Sharing the field among bonds: the XYZ model in a field on an infinite chain of linked triangles

Each site has a spin ½ with Pauli matrices X, Y, Z, and a string is a product of these. H is the sum of h over all shifts of the site numbers by multiples of 3. Enclose the ground-state energy per cell, e₀, for
  (a) h = −2X₁X₂ − Y₁Y₂ − 3X₁X₃ − Y₁Y₃ − 2X₂X₃ + Y₂Y₃ + 2Z₂Z₃ − 3X₃X₄ − Y₃Y₄ + 2Z₃Z₄ − 4Z₁ − 8Z₂ − 8Z₃
  (b) h = −5X₁X₂ − 2Y₁Y₂ − Z₁Z₂ − 3X₁X₃ + Z₁Z₃ − 3X₂X₃ + Z₂Z₃ − 4X₃X₄ − Y₃Y₄ − 6Z₁ − 4Z₂ − 6Z₃
  (c) h = −3X₁X₂ − Y₁Y₂ − 4X₁X₃ − Y₁Y₃ + 2Z₁Z₃ − 3X₂X₃ − Y₂Y₃ + 2Z₂Z₃ − 3X₃X₄ − Y₃Y₄ − Z₃Z₄ − 8Z₁ − 8Z₂ − 6Z₃
  (d) h = −5X₁X₂ − 2Y₁Y₂ − Z₁Z₂ − 4X₁X₃ + Y₁Y₃ − 5X₂X₃ − 2Y₂Y₃ − Z₂Z₃ − 3X₃X₄ − Y₃Y₄ − 6Z₁ − 2Z₂ − 2Z₃

Bounds are rounded outwards (lower ones down, upper ones up). Percentages come from the rounded numbers as printed.

(a) Giving each term its own lowest eigenvalue, e₀ ≥ −38. On one bond, ZZ = q = ±1 is conserved, so YY = −qXX and the second Z is q times the first. That leaves two anticommuting strings, so xXX + yYY + zZZ with fields −b and −b′ has the lowest level qz − √((x − qy)² + (b + qb′)²), listed below for q = 1 and then −1. Each site's field may be divided among its bonds so as to raise the total. Split h, up to shifts, into the left sides of
  −2X₁X₂ − Y₁Y₂ − (1/2)Z₁ − 4Z₂ ≥ min(−√(1² + (9/2)²), −√(3² + (7/2)²)) = −√85/2
  −3X₁X₃ − Y₁Y₃ − (3/2)Z₁ − 2Z₃ ≥ min(−√(2² + (7/2)²), −√(4² + (1/2)²)) = −√65/2
  −2X₂X₃ + Y₂Y₃ + 2Z₂Z₃ − 4Z₂ − 2Z₃ ≥ min(2 − √(3² + 6²), −2 − √(1² + 2²)) = 2 − 3√5
  −3X₃X₄ − Y₃Y₄ + 2Z₃Z₄ − 4Z₃ − 2Z₄ ≥ min(2 − √(2² + 6²), −2 − √(4² + 2²)) = −2 − 2√5
So e₀ ≥ −5√5 − √65/2 − √85/2 ≥ −19.8213.

For an upper bound, take these blocks side by side (unnormalized, with Z = 1 on ↑), repeated every three sites:
  4|↑⟩ − |↓⟩ on site 2, with ⟨X₂⟩ = −8/17, ⟨Y₂⟩ = 0, ⟨Z₂⟩ = 15/17
  4|↑↑⟩ − 3|↑↓⟩ − 2|↓↑⟩ + |↓↓⟩ on sites 3 and 4, with ⟨X₃⟩ = −11/15, ⟨Y₃⟩ = ⟨Y₄⟩ = 0, ⟨Z₃⟩ = ⟨X₃X₄⟩ = 2/3, ⟨X₄⟩ = −14/15, ⟨Z₄⟩ = 1/3, ⟨Y₃Y₄⟩ = ⟨Z₃Z₄⟩ = 2/15
A term's mean is the product of its parts' means in the blocks. This gives ⟨h⟩ = −2·(−14/15)·(−8/17) − 3·(−14/15)·(−11/15) − 2·(−8/17)·(−11/15) + 2·(15/17)·(2/3) − 3·(2/3) − 2/15 + 2·(2/15) − 4·(1/3) − 8·(15/17) − 8·(2/3) = −7666/425 ≤ −18.0376.

Hence −19.8213 ≤ e₀ ≤ −18.0376, a gap of 9.9% of the trial energy's depth below the spectrum's mean (at 0). A ring of 12 sites gives −18.166 (uncertified).

(b) Term by term, e₀ ≥ −37. Split h, up to shifts, into the left sides of
  −5X₁X₂ − 2Y₁Y₂ − Z₁Z₂ − 2Z₁ − 2Z₂ ≥ min(−1 − √(3² + 4²), 1 − √(7² + 0²)) = −6
  −3X₁X₃ + Z₁Z₃ − 2Z₁ − 2Z₃ ≥ min(1 − √(3² + 4²), −1 − √(3² + 0²)) = −4
  −3X₂X₃ + Z₂Z₃ − 2Z₂ − 2Z₃ ≥ −4
  −4X₃X₄ − Y₃Y₄ − 2Z₃ − 2Z₄ ≥ min(−√(3² + 4²), −√(5² + 0²)) = −5
So e₀ ≥ −19.

Both values of q tie on every bond, as these fields are tuned to make a product state exact. With ⟨Z⟩ = 1/2 and ⟨X⟩ = √3/2 on every site, ⟨h⟩ = −15·(3/4) + 1/4 − 16·(1/2) = −19. The bounds meet, so e₀ = −19.

(c) Term by term, e₀ ≥ −44. Split h, up to shifts, into the left sides of
  −3X₁X₂ − Y₁Y₂ − (3/2)Z₁ − (5/2)Z₂ ≥ min(−√(2² + 4²), −√(4² + 1²)) = −2√5
  −4X₁X₃ − Y₁Y₃ + 2Z₁Z₃ − 5Z₁ − (7/2)Z₃ ≥ min(2 − √(3² + (17/2)²), −2 − √(5² + (3/2)²)) = −2 − √109/2
  −3X₂X₃ − Y₂Y₃ + 2Z₂Z₃ − (11/2)Z₂ − 3Z₃ ≥ min(2 − √(2² + (17/2)²), −2 − √(4² + (5/2)²)) = 2 − √305/2
  −3X₃X₄ − Y₃Y₄ − Z₃Z₄ + (1/2)Z₃ − (3/2)Z₄ ≥ min(−1 − √(2² + 1²), 1 − √(4² + 2²)) = 1 − 2√5
So e₀ ≥ 1 − 4√5 − √109/2 − √305/2 ≥ −21.8966.

For an upper bound, take these blocks side by side, repeated every three sites:
  3|↑⟩ + |↓⟩ on site 2, with ⟨X₂⟩ = 3/5, ⟨Y₂⟩ = 0, ⟨Z₂⟩ = 4/5
  7|↑↑⟩ + 3|↑↓⟩ + 4|↓↑⟩ + 2|↓↓⟩ on sites 3 and 4, with ⟨X₃⟩ = 34/39, ⟨Y₃⟩ = ⟨Y₄⟩ = 0, ⟨Z₃⟩ = 19/39, ⟨X₄⟩ = 29/39, ⟨Z₄⟩ = ⟨X₃X₄⟩ = 2/3, ⟨Y₃Y₄⟩ = −2/39, ⟨Z₃Z₄⟩ = 14/39
This gives ⟨h⟩ = −3·(29/39)·(3/5) − 4·(29/39)·(34/39) + 2·(2/3)·(19/39) − 3·(3/5)·(34/39) + 2·(4/5)·(19/39) − 3·(2/3) + 2/39 − 14/39 − 8·(2/3) − 8·(4/5) − 6·(19/39) ≤ −21.0357.

Hence −21.8966 ≤ e₀ ≤ −21.0357, a gap of 4.1% of the trial energy's depth below the spectrum's mean (at 0). A ring of 12 sites gives −21.146.

(d) Term by term, e₀ ≥ −35. Split h, up to shifts, into the left sides of
  −5X₁X₂ − 2Y₁Y₂ − Z₁Z₂ − (5/2)Z₁ − (3/2)Z₂ ≥ min(−1 − √(3² + 4²), 1 − √(7² + 1²)) = 1 − 5√2
  −4X₁X₃ + Y₁Y₃ − (3/2)Z₁ + Z₃ ≥ min(−√(5² + (1/2)²), −√(3² + (5/2)²)) = −√101/2
  −5X₂X₃ − 2Y₂Y₃ − Z₂Z₃ − (1/2)Z₂ − (3/2)Z₃ ≥ min(−1 − √(3² + 2²), 1 − √(7² + 1²)) = 1 − 5√2
  −3X₃X₄ − Y₃Y₄ − (3/2)Z₃ − 2Z₄ ≥ min(−√(2² + (7/2)²), −√(4² + (1/2)²)) = −√65/2
So e₀ ≥ 2 − 10√2 − √65/2 − √101/2 ≥ −21.1983.

For an upper bound, take these blocks side by side, repeated every three sites:
  5|↑⟩ + 3|↓⟩ on site 1, with ⟨X₁⟩ = 15/17, ⟨Y₁⟩ = 0, ⟨Z₁⟩ = 8/17
  5|↑↑⟩ + 4|↑↓⟩ + 4|↓↑⟩ + 3|↓↓⟩ on sites 2 and 3, with ⟨X₂⟩ = ⟨X₃⟩ = 32/33, ⟨Y₂⟩ = ⟨Y₃⟩ = 0, ⟨Z₂⟩ = ⟨Z₃⟩ = 8/33, ⟨X₂X₃⟩ = 31/33, ⟨Y₂Y₃⟩ = ⟨Z₂Z₃⟩ = 1/33
This gives ⟨h⟩ = −5·(15/17)·(32/33) − (8/17)·(8/33) − 4·(15/17)·(32/33) − 5·(31/33) − 2·(1/33) − 1/33 − 3·(32/33)·(15/17) − 6·(8/17) − 2·(8/33) − 2·(8/33) = −3546/187 ≤ −18.9625.

Hence −21.1983 ≤ e₀ ≤ −18.9625, a gap of 12% of the trial energy's depth below the spectrum's mean (at 0). A ring of 12 sites gives −19.055.